Effective mass along ∇x from the ground state's density, in an oblique lattice with plane group p1

In the infinite continuum, H = −∇² + (∇²√ρ)/√ρ has ground state √ρ, where

ρ = 1 + 0.3 C₁ + 0.2 C₂ − 0.2 C₃
C₁ = cos x
C₂ = sin y
C₃ = cos(x − y)

The coordinates are the phases of the reciprocal basis vectors, in which ∇² = ∂x² + 0.5∂x∂y + 1.5∂y². For small k along ∇x the lowest band is φ|k|². Bound φ = m/m*, which is also a mean-field condensate's superfluid fraction at this density.

Bounds are rounded outwards (lower ones down, upper ones up). Percentages come from the printed numbers.

For periodic u, the state √ρ exp(iκ(x + u)) has energy κ²J, where J = ⟨ρ|∇(x + u)|²⟩ is a mean over the cell. The best u is exact to order κ², so φ = min J. Subdividing the cell proves 0.39 ≤ ρ ≤ 1.61, so φ ≥ 0.39. By Cauchy–Schwarz, any conserved current also gives a lower bound. A uniform one gives φ ≥ 1/⟨1/ρ⟩ ≥ 0.90. At fixed x, ρ averages to 1 + 0.3 cos x, so the best u(x) gives the harmonic mean of that, φ ≤ 0.954.

Any u has a residual r = ∇·ρ∇(x + u), and correcting it would lower J by exactly ⟨r (−∇·ρ∇)⁻¹ r⟩. Replacing ρ there by its extremes puts the minimum between J − R/0.39 and J − R/1.61, where R = ⟨r (−∇²)⁻¹ r⟩. These twelve waves are needed, with −∇²f = tf:

wave | t | mean square
f₁ = sin x | 1 | 1/2
f₂ = cos y | 1.5 | 1/2
f₃ = sin(x − y) | 2 | 1/2
f₄ = cos x | 1 | 1/2
f₅ = sin y | 1.5 | 1/2
f₆ = cos(x − y) | 2 | 1/2
f₇ = cos(x + y) | 3 | 1/2
f₈ = sin 2x | 4 | 1/2
f₉ = sin(2x − y) | 4.5 | 1/2
f₁₀ = cos(x − 2y) | 6 | 1/2
f₁₁ = sin 2y | 6 | 1/2
f₁₂ = sin(2x − 2y) | 8 | 1/2

∇x·∇C₁ = −f₁, ∇x·∇C₂ = 0.25 f₂ and ∇x·∇C₃ = −0.75 f₃. So u = 0 has r = −0.3 f₁ + 0.05 f₂ + 0.15 f₃ and R = 0.3²×(1/2)/1 + 0.05²×(1/2)/1.5 + 0.15²×(1/2)/2 ≈ 0.05146, giving 0.868 ≤ φ ≤ 0.969, which gains nothing from below. Next vary u in f₁, f₂ and f₃.

−∇·(C₁∇f₁) = f₈
−∇·(C₂∇f₁) = (3/8) f₆ − (5/8) f₇
−∇·(C₃∇f₁) = (1/8) f₅ + (7/8) f₉
−∇·(C₁∇f₂) = (5/8) f₆ + (7/8) f₇
−∇·(C₂∇f₂) = (3/2) f₁₁
−∇·(C₃∇f₂) = (1/8) f₄ + (11/8) f₁₀
−∇·(C₁∇f₃) = −(5/8) f₅ + (11/8) f₉
−∇·(C₂∇f₃) = −(3/8) f₄ + (13/8) f₁₀
−∇·(C₃∇f₃) = 2 f₁₂

With coefficients c₁, c₂ and c₃, J = 1 + 0.3 c₁ − 0.05 c₂ − 0.15 c₃ + 0.5 c₁² + 0.75 c₂² + c₃². Near its minimum, u = −0.3 f₁ + 0.03 f₂ + 0.07 f₃ has J ≈ 0.94858 and
r = 0.005 f₂ + 0.01 f₃ + 0.006 f₄ + 0.005625 f₅ + 0.016875 f₆ − 0.045375 f₇ + 0.09 f₈ − 0.081375 f₉ − 0.0145 f₁₀ − 0.009 f₁₁ + 0.028 f₁₂.
Then R ≈ 0.00230 (its largest parts being 44% from f₈, 32% from f₉ and 15% from f₇), so 0.9426 ≤ φ ≤ 0.9472. The best u has the symmetry of ∇x·∇ρ, and all such waves up to a cutoff give:

symmetrized waves in u | J ≤ | φ ≥ | φ ≤ | width/(1 − φ) | time
6 with t ≤ 2 | 0.9485 | 0.9427 | 0.9471 | 8.1% | 0.6 ms
16 with t ≤ 6 | 0.94613 | 0.94559 | 0.94600 | 0.76% | 0.4 ms
38 with t ≤ 14.5 | 0.945884 | 0.945861 | 0.945879 | 0.033% | 0.7 ms
86 with t ≤ 34.5 | 0.94587277 | 0.94587262 | 0.94587274 | 0.00022% | 0.8 ms

So 1.05722467 ≤ m*/m ≤ 1.05722481. Second order in ρ − 1 gives 1 − 0.05146, which is provably too high, by about 4.9% of 1 − φ. Along ∇y, φ lies in [0.9657, 0.9658], so that direction is lighter.

Changing the modulation gives:

ρ | second order | certified φ
1 + 0.15 C₁ + 0.1 C₂ − 0.1 C₃ | 0.9871 | [0.9869, 0.9870]
1 + 0.2 C₂ − 0.2 C₃ | 0.9935 | [0.9934, 0.9935]
1 + 0.3 C₁ − 0.2 C₃ | 0.9494 | [0.9473, 0.9474]
1 + 0.3 C₁ + 0.2 C₂ | 0.9542 | [0.9525, 0.9526]